The bottom of a frustrated band on an infinite decorated chain of three sites per cell

The operator cᵢ† puts a particle on site i. H is the sum of h over all shifts of the site numbers by multiples of 3. Enclose the lowest one-particle energy E₀ for
  (a) h = (−c₁†c₂ − c₁†c₄ + 2c₁†c₅ − c₂†c₃ − c₂†c₆ + h.c.) − c₁†c₁ + c₃†c₃
  (b) h = (−2c₁†c₂ − 2c₁†c₄ − c₁†c₅ − 2c₂†c₃ + c₂†c₆ + h.c.) + 2c₁†c₁ − c₂†c₂ + 2c₃†c₃
  (c) h = (2c₁†c₂ − 2c₁†c₄ − 2c₁†c₅ + c₂†c₃ + c₂†c₆ + h.c.) + 2c₁†c₁ + c₂†c₂ − c₃†c₃
  (d) h = (2c₁†c₂ + c₁†c₄ + 2c₁†c₅ − c₂†c₃ − c₂†c₆ + h.c.) − c₁†c₁ + c₂†c₂ + c₃†c₃

Bounds are rounded outwards (lower ones down, upper ones up). Percentages come from the rounded numbers as printed.

(a) For amplitudes that gain a phase z = exp(ik) per cell, H becomes
  [−1 − z − z⁻¹, −1 + 2z, 0]
  [−1 + 2z⁻¹, 0, −1 − z]
  [0, −1 − z⁻¹, 1]
Making every hopping negative can only lower E₀, as replacing ψ by |ψ| shows. The least ratio Hψ/ψ of any positive ψ is then a lower bound (Barta). With all hoppings negative and z = 1, (7, 5, 2) goes to (−36, −25, −8), so E₀ ≥ −36/7 ≥ −5.15.

With the true signs, and x = cos k in [−1, 1], the leading minors of H + 3.5 are
  −2x + 2.5 ≥ 0.5, least at x = 1
  −3x + 3.75 ≥ 0.75, least at x = 1
  4x² − 14.5x + 11.875 ≥ 1.375, least at x = 1
The last is never negative and the others are positive, so by Sylvester's criterion E₀ ≥ −3.5. But det(H + 3.4) = 4x² − 13.12x + 9.104 is −0.016 at x = 1, so a level lies below −3.4.

Hence −3.5 ≤ E₀ ≤ −3.4, a gap of 2.9% of the upper bound's depth below the spectrum's mean (at 0). Numerically (uncertified) E₀ ≈ −3.4012, so the lower bound has 99% of the slack.

(b) Now H(z) is
  [2 − 2z − 2z⁻¹, −2 − z, 0]
  [−2 − z⁻¹, −1, −2 + z]
  [0, −2 + z⁻¹, 2]
With all hoppings negative and z = 1, (7, 7, 3) goes to (−35, −37, −15), so E₀ ≥ −37/7 ≥ −5.29.

With the true signs, the leading minors of H + 4.7 are
  −4x + 6.7 ≥ 2.7, least at x = 1
  −18.8x + 19.79 ≥ 0.99, least at x = 1
  −16x² − 79.16x + 99.093 ≥ 3.933, least at x = 1
So E₀ ≥ −4.7. But det(H + 4.6) = −16x² − 75.04x + 90.816 is −0.224 at x = 1, so a level lies below −4.6.

Hence −4.7 ≤ E₀ ≤ −4.6, a gap of 1.8% of the upper bound's depth below the spectrum's mean (at 1). Numerically E₀ ≈ −4.6056, so the lower bound has 94% of the slack.

(c) Now H(z) is
  [2 − 2z − 2z⁻¹, 2 − 2z, 0]
  [2 − 2z⁻¹, 1, 1 + z]
  [0, 1 + z⁻¹, −1]
With all hoppings negative and z = 1, (5, 4, 2) goes to (−26, −20, −10), so E₀ ≥ −26/5 = −5.2.

With the true signs, the leading minors of H + 2.6 are
  −4x + 4.6 ≥ 0.6, least at x = 1
  −6.4x + 8.56 ≥ 2.16, least at x = 1
  8x² − 11.44x + 4.496 ≥ 0.4062, least at x = 0.715
So E₀ ≥ −2.6. But det(H + 2.5) = 8x² − 10x + 2.625 is −0.495 at x = 0.6, so a level lies below −2.5.

Hence −2.6 ≤ E₀ ≤ −2.5, a gap of 3.2% of the upper bound's depth below the spectrum's mean (at 2/3). Numerically E₀ ≈ −2.5553, so the upper bound has 55% of the slack.

(d) Now H(z) is
  [−1 + z + z⁻¹, 2 + 2z, 0]
  [2 + 2z⁻¹, 1, −1 − z]
  [0, −1 − z⁻¹, 1]
With all hoppings negative and z = 1, (9, 6, 2) goes to (−51, −34, −10), so E₀ ≥ −17/3 ≥ −5.67.

With the true signs, the leading minors of H + 3.5 are
  2x + 2.5 ≥ 0.5, least at x = −1
  x + 3.25 ≥ 2.25, least at x = −1
  −4x² − 4.5x + 9.625 ≥ 1.125, least at x = 1
So E₀ ≥ −3.5. But det(H + 3.4) = −4x² − 5.28x + 6.464 is −2.816 at x = 1, so a level lies below −3.4.

Hence −3.5 ≤ E₀ ≤ −3.4, a gap of 2.7% of the upper bound's depth below the spectrum's mean (at 1/3). Numerically E₀ ≈ −3.4721, so the upper bound has 72% of the slack.